Proving Temple's hypothesis for ¹A′, ³A′ and ³A″ in HeH₃³⁺ (pair of crossed bonds R apart, R = 1.5 bohr)

Two electrons move in the continuum around fixed nuclei: the bonds He–H(1) and H(2)–H(3) have length R and are perpendicular to each other and to the line between their midpoints, which are R apart, where R = 1.5. In atomic units Ĥ = h₁ + h₂ + 1/r₁₂, with h = −∇²/2 − 2/r_He − 1/r_H(1) − 1/r_H(2) − 1/r_H(3). Energies omit the nuclear repulsion, 1/1.5 + 2/1.5 + 2·1/1.837 + 2·2/1.837 ≈ 5.266. The point group is Cs, with He at (−0.69, 0.49, 0), H(1) at (−0.44, −0.99, 0), H(2) at (0.91, 0, 0.75) and H(3) at (0.91, 0, −0.75). In each of the sectors ¹A′ (totally symmetric), ³A′ and ³A″ (transforming like z), the levels are E₀ ≤ E₁ ≤ …, with each multiplet counted once. How much repulsion must a bound on E₁ keep for Temple's inequality to bound E₀?

Bounds are rounded outwards (lower ones and ρ down, upper ones up). Gaps and widths come from the printed numbers, and the gaps are rounded up.

For a normalized ψ of K symmetrized correlated Gaussians, λ = ⟨Ĥ⟩ is an upper bound and r = (Ĥ − λ)ψ is the residual. If λ < ρ ≤ E₁, then (Ĥ − E₀)(Ĥ − ρ) ≥ 0, which gives Temple's E₀ ≥ λ − ‖r‖²/(ρ − λ). Even with half its kinetic energy, h is certified to stay above −6.3. So with T the electrons' kinetic energy and any s > 0, Ĥ + c ≥ (T + s)/2 for c = 12.6 + s/2. Dividing the product by Ĥ + c discounts the residual's short wavelengths, and gives the weighted bound E₀ ≥ λ − μ(ρ + c)/(ρ − λ) for a certified μ ≥ 2⟨r|(T + s)⁻¹|r⟩. Both norms are rounded up far enough to cover the rounding of λ.

The states of h below −0.61 are counted by the eigenvalues above 1 of its Birman–Schwinger kernel. Expanding that in 2024 Sturmians, with a bound on the rest, shows that eigenvalue number 30 is at most 0.946, so there are only 29: 19×a′ + 10×a″. Gaussian orbitals |i⟩ approximate those, and 5×a′ + 2×a″ more, marked °, allow for correlation. Bounds on their residuals prove h ≥ Σ eᵢ|i⟩⟨i| − 0.61(1 − P), where P projects on all 36. These are the main ones used below, with their radius about the centre of charge, their mean inverse distance from each kind of centre (which shows where they sit) and their e:

orbital | √⟨r²⟩ | ⟨1/r_He⟩ | ⟨1/r_H(1)⟩ | ⟨1/r_H(2)⟩ | e
1a′ | 1.08 | 1.83 | 0.77 | 0.63 | −3.864
2a′ | 1.41 | 0.93 | 0.69 | 0.93 | −2.738
3a′ | 1.58 | 0.68 | 1.13 | 0.62 | −2.310
1a″ | 1.66 | 0.62 | 0.57 | 0.81 | −2.166
4a′ | 2.5 | 0.62 | 0.47 | 0.43 | −1.596
5a′ | 2.2 | 0.60 | 0.51 | 0.56 | −1.455
2a″ | 2.2 | 0.57 | 0.48 | 0.59 | −1.429
6a′ | 2.4 | 0.53 | 0.55 | 0.47 | −1.357
3a″ | 2.6 | 0.45 | 0.48 | 0.43 | −1.244
8a′ | 3.1 | 0.46 | 0.37 | 0.41 | −1.204
9a′ | 3.4 | 0.37 | 0.46 | 0.34 | −1.103
4a″ | 3.5 | 0.36 | 0.33 | 0.38 | −1.069
20a′° | 2.9 | 0.80 | 0.60 | 0.58 | −0.427
11a″° | 3.0 | 0.67 | 0.51 | 0.81 | −0.310
24a′° | 2.8 | 1.52 | 0.57 | 0.56 | −0.138

Without repulsion a configuration has its bare energy, the sum of its e. A state with an electron outside P is only known to lie above −3.864 − 0.61 = −4.474, a ceiling on every bound from these orbitals. Bazley's projection restores part of the repulsion: by Cauchy–Schwarz, 1/r₁₂ is at least the operator that is (Q r₁₂ Q)⁻¹ on a set Q of configurations and 0 elsewhere, so that replacement lowers every level. A bound is set either by an eigenvalue of the matrix inside Q or by something left outside. Q starts from the lowest two configurations. Each later step adds the lowest one outside if that holds the bound down, and otherwise the one that gains most at that step. The first few give a certificate: with their bare energies D on a diagonal and a rounded matrix M ≥ Q r₁₂ Q, completing squares in D + M⁻¹ − x leaves as many negative ones as there are eigenvalues below x. That is done with the exact M⁻¹ and shown rounded, without terms under 0.0005, and rounding M and x can leave it a little below the table's row for the same configurations. The conclusions use each table's last row, and not these short certificates. Each table also shows how far below λ the two bounds on E₀ fall with that ρ, rounded up.

¹A′ has 24·25/2 (a′⊗a′) + 12·13/2 (a″⊗a″) = 378 configurations. With K = 256 (66 s), λ = −6.7192912, ‖r‖² = 0.0707, s = 2, c = 13.6 and μ = 1.08×10⁻⁵.

added to Q | its bare energy | ρ set by | ρ | ρ − λ | Temple gap | weighted gap
nothing |  | 1a′ 2a′ | −6.602 | 0.1172912 | 0.603 | 0.0006444
(1a′)² | −3.864 − 3.864 = −7.728 | 1a′ 2a′ | −6.602 | 0.1172912 | 0.603 | 0.0006444
1a′ 2a′ | −3.864 − 2.738 = −6.602 | 1a′ 3a′ | −6.174 | 0.5452912 | 0.130 | 0.0001471
1a′ 3a′ | −3.864 − 2.310 = −6.174 | Q's matrix | −5.900 | 0.8192912 | 0.0863 | 0.0001016
1a′ 5a′ | −3.864 − 1.455 = −5.319 | Q's matrix | −5.888 | 0.8312912 | 0.0851 | 0.0001002
1a′ 8a′ | −3.864 − 1.204 = −5.068 | Q's matrix | −5.879 | 0.8402912 | 0.0842 | 0.0000993
1a′ 24a′° | −3.864 − 0.138 = −4.002 | Q's matrix | −5.870 | 0.8492912 | 0.0833 | 0.0000983
all 378 |  | Q's matrix | −5.807 | 0.9122912 | 0.0775 | 0.0000923

Dropping the repulsion already gives ρ > λ. For the first three, with x = −5.901:

rows of M | rows of M⁻¹, to four decimals | diagonal of D + M⁻¹ − x
1.177  −0.287  −0.033 | 0.8910  0.1665  0.0267 | −0.9360
−0.287  1.550  −0.091 | 0.1665  0.6784  0.0403 | −0.0226
−0.033  −0.091  1.667 | 0.0267  0.0403  0.6026 | 0.3296

The quadratic form is about −0.936(v₁ − 0.178v₂ − 0.029v₃)² + 0.330(v₃ + 0.136v₂)² + 0.0008v₂². Outside Q nothing is below (2a′)² at −5.476, so E₁ ≥ −5.901, against the table's −5.900.

³A′ has 24·23/2 (a′⊗a′) + 12·11/2 (a″⊗a″) = 342 configurations. With K = 256 (88 s), λ = −6.030075, ‖r‖² = 0.0983, s = 2, c = 13.6 and μ = 1.13×10⁻⁵.

added to Q | its bare energy | ρ set by | ρ | ρ − λ | Temple gap | weighted gap
nothing |  | 1a′ 3a′ | −6.174 | −0.143925 | no bound | no bound
1a′ 2a′ | −3.864 − 2.738 = −6.602 | Q's matrix | −6.085 | −0.054925 | no bound | no bound
1a′ 3a′ | −3.864 − 2.310 = −6.174 | Q's matrix | −5.655 | 0.375075 | 0.263 | 0.000240
3a′ 4a′ | −2.310 − 1.596 = −3.906 | Q's matrix | −5.648 | 0.382075 | 0.258 | 0.000236
1a′ 9a′ | −3.864 − 1.103 = −4.967 | Q's matrix | −5.641 | 0.389075 | 0.253 | 0.000232
2a′ 6a′ | −2.738 − 1.357 = −4.095 | Q's matrix | −5.639 | 0.391075 | 0.252 | 0.000231
3a′ 20a′° | −2.310 − 0.427 = −2.737 | Q's matrix | −5.637 | 0.393075 | 0.251 | 0.000229
all 342 |  | Q's matrix | −5.618 | 0.412075 | 0.239 | 0.000219

In this order it takes two configurations to lift ρ above λ. For the first three, with x = −5.648:

rows of M | rows of M⁻¹, to four decimals | diagonal of D + M⁻¹ − x
1.934  −0.054  0.016 | 0.5175  0.0143  −0.0014 | −0.4365
−0.054  1.928  −0.298 | 0.0143  0.5275  0.0548 | 0.0015
0.016  −0.298  2.866 | −0.0014  0.0548  0.3546 | 2.0966

The quadratic form is about 2.097(v₃ − 0.001v₁ + 0.026v₂)² − 0.437(v₁ − 0.033v₂)² + 0.0006v₂². Outside Q nothing is below 1a′ 4a′ at −5.460, so E₁ ≥ −5.648.

³A″ has 24·12 (a′⊗a″) = 288 configurations. With K = 256 (80 s), λ = −5.480892, ‖r‖² = 0.0675, s = 2, c = 13.6 and μ = 1.97×10⁻⁵.

added to Q | its bare energy | ρ set by | ρ | ρ − λ | Temple gap | weighted gap
nothing |  | 1a′ 2a″ | −5.293 | 0.187892 | 0.360 | 0.000871
1a′ 1a″ | −3.864 − 2.166 = −6.030 | 1a′ 2a″ | −5.293 | 0.187892 | 0.360 | 0.000871
1a′ 2a″ | −3.864 − 1.429 = −5.293 | 1a′ 3a″ | −5.108 | 0.372892 | 0.182 | 0.000449
1a′ 3a″ | −3.864 − 1.244 = −5.108 | 1a′ 4a″ | −4.933 | 0.547892 | 0.124 | 0.000312
1a′ 4a″ | −3.864 − 1.069 = −4.933 | 2a′ 1a″ | −4.904 | 0.576892 | 0.118 | 0.000297
2a′ 1a″ | −2.738 − 2.166 = −4.904 | Q's matrix | −4.852 | 0.628892 | 0.108 | 0.000275
1a′ 11a″° | −3.864 − 0.310 = −4.174 | Q's matrix | −4.848 | 0.632892 | 0.107 | 0.000273
all 288 |  | Q's matrix | −4.827 | 0.653892 | 0.104 | 0.000265

Dropping the repulsion already gives ρ > λ. For the first three, with x = −4.854:

rows of M | rows of M⁻¹, to four decimals | diagonal of D + M⁻¹ − x
2.02  −0.15  −0.08 | 0.4981  0.0329  0.0155 | −0.6779
−0.15  2.29  −0.04 | 0.0329  0.4390  0.0076 | 0.0000
−0.08  −0.04  2.65 | 0.0155  0.0076  0.3779 | 0.1239

The quadratic form is about −0.678(v₁ − 0.049v₂ − 0.023v₃)² + 0.124(v₃ + 0.067v₂)² + 0.0010v₂². Outside Q nothing is below 1a′ 4a″ at −4.933, so E₁ ≥ −4.933.

Below, E₀ is enclosed by λ and the smallest gap. Separate Ritz calculations bound E₁ from above. The width of E₀'s enclosure is given relative to the ionization energy (the ion's ground energy, from a separate trial function, less this level's upper bound: −3.861 + 6.719 = 2.858 for ¹A′, −3.861 + 6.030 = 2.169 for ³A′, −3.861 + 5.480 = 1.619 for ³A″).

sector | leading configurations of E₀ → E₁ (uncertified) | E₀ | width | E₁ | E₁ − E₀
¹A′ | (1a′)² (91%) → 1a′ 2a′ (84%) | [−6.7193835, −6.7192912] | 0.0032% | [−5.807, −5.749] | [0.912, 0.971]
³A′ | 1a′ 2a′ (98%) → 1a′ 3a′ (98%) | [−6.030294, −6.030075] | 0.010% | [−5.618, −5.594] | [0.412, 0.437]
³A″ | 1a′ 1a″ (98%) → 1a′ 2a″ (93%) | [−5.481157, −5.480892] | 0.016% | [−4.827, −4.804] | [0.653, 0.678]

The second Ritz value of ψ's Gaussians, −5.744 in ¹A′, −5.577 in ³A′ and −4.786 in ³A″, is above E₁ and would be a false ρ. The lowest triplet is ³A′, as the same methods give ³A″ ≥ −5.481157.